Lowest level of a quantum-well structure with 500 meV barriers

In this cross-section the outer rectangles reach to infinity. The inner columns are 3, 6 and 4 nm wide, and the inner rows, from the top, 5 and 8 nm high.

  1    2    3    4    5
  6    7   [8]  [9] [10]
 11  [12] [13] [14]  15
 16  [17] [18]  19   20

Brackets mark the well material, with V = 0 and effective mass m = 0.04. Elsewhere V = 500 meV and m = 0.08. Bound the lowest level E of −∇·c∇ + V in the plane, where c = (38.1/m) meV·nm², and its binding energy below the continuum of the quantum wells. Where is the coarse lower bound's slack?

Bounds, including those on the binding energy, are rounded outwards (lower ones down, upper ones up). Gaps and binding energies come from the printed bounds.

In meV and nm, c = 952.5 in the well and 476.3 outside. Motion along any one column or row costs at least that line's one-dimensional lowest level ε.

line | well widths | ε ≥
column 1, 6, 11, 16 | no well | 500
column 2, 7, 12, 17 | unbounded | 0
column 3, 8, 13, 18 | unbounded | 0
column 4, 9, 14, 19 | 13 nm | 33
column 5, 10, 15, 20 | 5 nm | 121.8
row 1, 2, 3, 4, 5 | no well | 500
row 6, 7, 8, 9, 10 | unbounded | 0
row 11, 12, 13, 14, 15 | 13 nm | 33
row 16, 17, 18, 19, 20 | 9 nm | 57

The outermost lines put the continuum's edge between 57.037 and 57.038. With ε as the potential along the other axis, and the smaller c throughout, the adiabatic bound is E ≥ 24.7 by columns and 37.7 by rows. Hard walls around a 9 nm strip give E ≤ 952.5×π²/81 ≤ 116.1, too high to show binding.

Hersch's method gives each shared border its own number p, and adds p∫ψ² over that border to the energy on one side and −p∫ψ² on the other, which changes nothing in total. Each rectangle then separates into intervals with these Robin coefficients at their ends (c∂ψ/∂n + pψ = 0), and E is at least the lowest rectangle's level. The table gives each interval's two coefficients and its ground state, with rounded constants and coordinates measured within the rectangle, and adds up the exact levels, each rounded down.

rectangle | x ends: ground state | y ends: ground state | level ≥
1 | (open, −420): exp(0.882x) | (−185, open): exp(−0.388y) | 500 − 370.4 − 71.9 = 57.7
2 | (420, −420): exp(0.882x) | (−190, open): exp(−0.399y) | 500 − 370.4 − 75.9 = 53.7
3 | (420, 20): sin(0.245x + 0.27) | (−475, open): exp(−0.997y) | 500 + 28.5 − 473.8 = 54.7
4 | (−20, 65): cos(0.126x + 0.32) | (−465, open): exp(−0.976y) | 500 + 7.5 − 454.1 = 53.4
5 | (−65, open): exp(−0.136x) | (−455, open): exp(−0.955y) | 500 − 8.9 − 434.7 = 56.4
6 | (open, −300): exp(0.630x) | (−350, 185): cosh(0.735(5−y) + 0.59) | 500 − 189.0 − 257.5 = 53.5
7 | (300, −365): cosh(0.768x + 1.2) | (−275, 190): cosh(0.578(5−y) + 0.85) | 500 − 280.9 − 159.2 = 59.9
8 | (365, 40): sin(0.211x + 0.50) | (−110, 475): sin(0.107(5−y) + 0.21) | 42.3 + 10.9 = 53.2
9 | (−40, 180): cos(0.155x + 0.26) | (−55, 465): sin(0.181(5−y) + 0.36) | 22.8 + 31.3 = 54.1
10 | (−180, open): exp(−0.189x) | (160, 455): sin(0.303(5−y) + 0.56) | −34.1 + 87.2 = 53.1
11 | (open, −470): exp(0.987x) | (20, 350): sin(0.191(8−y) + 0.25) | 500 − 463.9 + 17.4 = 53.5
12 | (470, −145): sin(0.169x + 0.33) | (40, 275): sin(0.163(8−y) + 0.52) | 27.3 + 25.4 = 52.7
13 | (145, 90): cos(0.190x − 0.68) | (60, 110): cos(0.139y − 0.42) | 34.2 + 18.5 = 52.7
14 | (−90, 430): sin(0.177(4−x) + 0.37) | (180, 55): cos(0.155y − 0.88) | 29.7 + 22.8 = 52.5
15 | (−430, open): exp(−0.903x) | (250, −160): sinh(0.335y + 0.76) | 500 − 388.3 − 53.6 = 58.1
16 | (open, −460): exp(0.966x) | (open, −20): exp(0.0420y) | 500 − 444.4 − 0.9 = 54.7
17 | (460, −95): sin(0.239x + 0.46) | (open, −40): exp(0.0420y) | 54.2 − 1.7 = 52.5
18 | (95, 425): sin(0.243(6−x) + 0.50) | (open, −60): exp(0.0630y) | 56.4 − 3.8 = 52.6
19 | (−425, 385): cosh(0.892(4−x) + 1.5) | (open, −180): exp(0.378y) | 500 − 379.4 − 68.1 = 52.5
20 | (−385, open): exp(−0.808x) | (open, −250): exp(0.525y) | 500 − 311.3 − 131.3 = 57.4

Hence E ≥ 52.5, set by rectangles 14, 17 and 19. Subdividing tightens this. Each row below uses the optimal p on its grid for the lower bound, and Rayleigh–Ritz with piecewise biquadratic functions for the upper one. Those end in exponential tails.

parts per inner side | per open side | numbers p | lower | upper | gap/binding | time
1 | 1 | 31 | 52.86 | 58.47 | 274% | 9 ms
2 | 2 | 142 | 54.42 | 55.31 | 43% | 30 ms
4 | 4 | 604 | 54.82 | 55.03 | 10% | 80 ms
8 | 8 | 2488 | 54.940 | 54.989 | 2.4% | 0.4 s
16 | 17 | 10676 | 54.973 | 54.986 | 0.63% | 2.2 s

It binds by 2.051 to 2.065 meV (the table divides by the first), where the adiabatic bound allows 19.4 and the certificate 4.6.

With undivided rectangles, the best p makes all 20 levels equal, and their Lagrange multipliers act as probabilities. On the best trial state the 20 inequalities have a total slack of 54.986 − 52.86 ≈ 2.1. The shares, uncertified, are:

rectangle | multiplier | trial probability | slack
18 | 29.6% | 34.2% | 10.1%
13 | 30.0% | 28.0% | 18.8%
17 | 10.3% | 11.8% | 0.7%
14 | 10.3% | 8.2% | 11.0%
12 | 5.8% | 5.8% | 2.7%
8 | 6.0% | 5.5% | 3.4%
9 | 3.8% | 2.9% | 2.3%
19 | 0.8% | 1.1% | 32.8%
16 | 0.7% | 0.7% | <0.1%
10 | 1.5% | 0.7% | 3.5%
15 | 0.4% | 0.3% | 8.2%
7 | 0.2% | 0.2% | 5.8%
the other eight together | 0.6% | 0.6% | 0.7%